Casimir inequalities for the spin-½ Heisenberg two-leg ladder

Each cell n ∈ ℤ has spins aₙ and bₙ of length ½ (ħ = 1), and

H = Σₙ [4 (aₙ·aₙ₊₁ + bₙ·bₙ₊₁) + aₙ·bₙ].

Bound the ground-state energy per cell, e, in exact rationals by adding angular momenta.

Bounds and percentage ranges are rounded outwards (lower ends down, upper ends up). The gap and percentages come from the printed bounds.

Averaged over n, let x = ⟨aₙ·aₙ₊₁ + bₙ·bₙ₊₁⟩/2 and y = ⟨aₙ·bₙ⟩, so that e = 8x + y. A block here is two groups of spins, with one coupling inside each and one between them. The pairs in a group of total length A add up to [A(A + 1) − Σs(s + 1)]/2, and groups of lengths A ≥ B have a scalar product in [−B(A + 1), AB]. A block's lowest level, averaged over its images under the lattice's symmetries, is a linear inequality on the means, and a linear program combines these.

Single bonds give x ≥ −3/4 and y ≥ −3/4, so e ≥ −6 − 3/4 = −27/4 = −6.75.

Blocks of three spins:
- a₂·(a₁ + a₃) ≥ −½×(1 + 1), so x ≥ −1/2 (the last optimum had −3/4).
- a₁·(b₁ + a₂) ≥ −½×(1 + 1), so x + y ≥ −1 (was −3/2).
Then e = 7x + (x + y) ≥ −7/2 − 1 = −9/2 = −4.5. An optimal point is x = −1/2, y = −1/2.

Blocks of four spins:
- a₂·(a₁ + b₂ + a₃) ≥ −½×(3/2 + 1), so 2x + y ≥ −5/4 (was −3/2).
Then e = 6x + (2x + y) ≥ −3 − 5/4 = −17/4 = −4.25. An optimal point is x = −1/2, y = −1/4. Such blocks of five or six gain nothing in x and y alone.

All two-group blocks of up to six among seven consecutive spins (ordered a₁, b₁, a₂, …), with 7 unknowns, stay at −17/4.

From above, take products of blocks in which two groups at full length are coupled to their least total spin. The projection theorem gives the moments, and a bond between blocks has their product. Periods of 1, 2, 3 and 4 cells were searched.
- Single spins, repeated every two cells: point a₁, b₂ up and b₁, a₂ down. Then x = −1/4 and y = −1/4, so e ≤ −9/4 = −2.25.
- Pairs, repeated every two cells: couple a₁ with a₂ to a singlet, so that ⟨a₁·a₂⟩ = −3/4; likewise b₁ with b₂. Then x = (−2×3/4 + 2×0)/4 = −3/8 and y = 0, so e ≤ −3.
- Up to five spins: nothing lower was found.

Numerically, weighted clusters of 13 spins certify e ≥ −3.763 (1 s for the best cluster tried), and a matrix-product state of bond dimension 32 certifies e ≤ −3.644 (0.5 s). The gap between the rational bounds −17/4 and −3 is 1.25, about 34% of |e| ≈ 3.644. By the numerical bounds, the rational lower bound's own error is 38 to 49% of that gap.

The matrix-product state has x = −0.4337 and y = −0.1753 (uncertified). Its excess over −17/4 is the sum of each inequality's slack times its multiplier:

inequality | slack | multiplier | product
x ≥ −1/2 | 0.0663 | 6 | 0.3978
2x + y ≥ −5/4 | 0.2073 | 1 | 0.2073

These products, from the rounded means, add up to 0.6051.

With coupling J on the y bonds, e = 8x + Jy. The inequalities above give:

J | optimal x, y | e ≥
0 to 4 | −1/2, −1/4 | −4 − (1/4)J
4 to 16 | −1/4, −3/4 | −2 − (3/4)J